14 s and d bosons between the U(5) and SU(3) limits: the lowest L = 2 level

In the interacting boson model of a nucleus, 14 bosons occupy one s and five d states. With n_d the number of d bosons, d̃_m = (−1)^m d_(−m) and T_k = [d† × d̃] coupled to rank k,
H = 30 n_d − Q·Q, Q = d†s + s†d̃ − (√7/2) T₂,
in units of the quadrupole strength. Bound E, the lowest energy with angular momentum L = 2.

After allowing for any numerical error, bounds are rounded outwards (lower ones down, upper ones up), and gaps come from the printed numbers. In the pair matrices, diagonal elements are rounded down, and the others away from zero.

Q is a generator of SU(3), and Q·Q = C/2 − 3L(L + 1)/8, with the Casimir C = λ² + μ² + λμ + 3λ + 3μ. So at L = 2, H = f − 0.5 C, with f = 30 n_d + 2.25, and E is at least the sum of the parts' minima. This L needs n_d ≥ 1, so f ≥ 32.25. With C ≤ 28·31 (at λ = 28, μ = 0), E ≥ 32.25 − 434 ≥ −401.75.

H is also a sum over 91 pairs, once one-body terms are shared among 13 partners. On the pair states (s², d²) of spin 0, (sd, d²) of spin 2 and d² of spin 4, the pair Hamiltonian, rounded so that its lowest eigenvalues can only fall, is [−0.7693, −4.4722; −4.4722, 0.6923], [−0.2885, 3.7417; 3.7417, 4.9423] and 3.1923, with lowest eigenvalues ≥ −4.5701, −2.2383 and 3.1923. So E ≥ 91·(−4.5701) ≥ −415.88. Fixing ⟨L·L⟩ = 6 gives −237.67. That optimum is no state, since its unrounded moments give ⟨|d†s − s†d̃|²⟩ ≈ −190 and ⟨T₃·T₃⟩ ≈ −23.

Squares of one-body operators can't be negative, so they can be subtracted from H first, as can any multiple of L·L − 6, which vanishes in this sector. The best choice, rounded, is O₁†·O₁ + 0.6088 (L·L − 6), with O₁ = −0.32 d†s + 0.505 s†d̃ + 0.152 (√7/2) T₂. The pair matrices become [−0.8079, −3.7495; −3.7495, 7.3497], [−0.9489, 3.6891; 3.6891, 8.0451] and −2.2685, with lowest eigenvalues ≥ −2.2695, −2.2685 and −2.2685. So E ≥ 91·(−2.2695) ≥ −206.53. Unrounded, the bound is −206.47. Reoptimized, it falls to −213.85 without the squares of rank 2, while any other one kind can be left out to these digits.

The lowest L = 2 states of the three symmetry limits, and diagonalization (564 states), give upper bounds. The relaxations' moments are uncertified.
source | bound on E | ⟨n_d⟩ | ⟨n_d²⟩ | ⟨Q·Q⟩
U(5) vibrator | ≤ −63.74 | 1.00 | 1.00 | 93.75
O(6) γ-soft rotor | ≤ −97.36 | 6.20 | 42.23 | 283.36
SU(3) rotor | ≤ −161.00 | 9.02 | 84.75 | 431.75
diagonalization | ≤ −202.65 | 6.06 | 40.73 | 384.59
with squares (30 ms) | ≥ −206.47 | 5.79 | 41.79 | 380.21
pairs and L·L (20 ms) | ≥ −237.67 | 4.06 | 56.89 | 359.57
So −206.47 ≤ E ≤ −202.65, with the lower bound from the unrounded squares, which aren't printed. Relative to the quadrupole energy 384.59, the gaps are 52% for the separate Casimirs, 9.1% for pairs with ⟨L·L⟩ fixed and 0.99% with squares.

Two lower bounds and the upper bound, for even L up to 8:
L | Casimirs | with squares | E ≤
0 | −434.00 | −210.12 | −206.82
2 | −401.75 | −206.47 | −202.65
4 | −366.50 | −197.94 | −193.02
6 | −328.25 | −184.51 | −178.10
8 | −287.00 | −166.19 | −158.10
E(2) − E(0) lies between 0.35 and 7.47, and the ratio [E(4) − E(0)]/[E(2) − E(0)] between 1.63 and 39.43.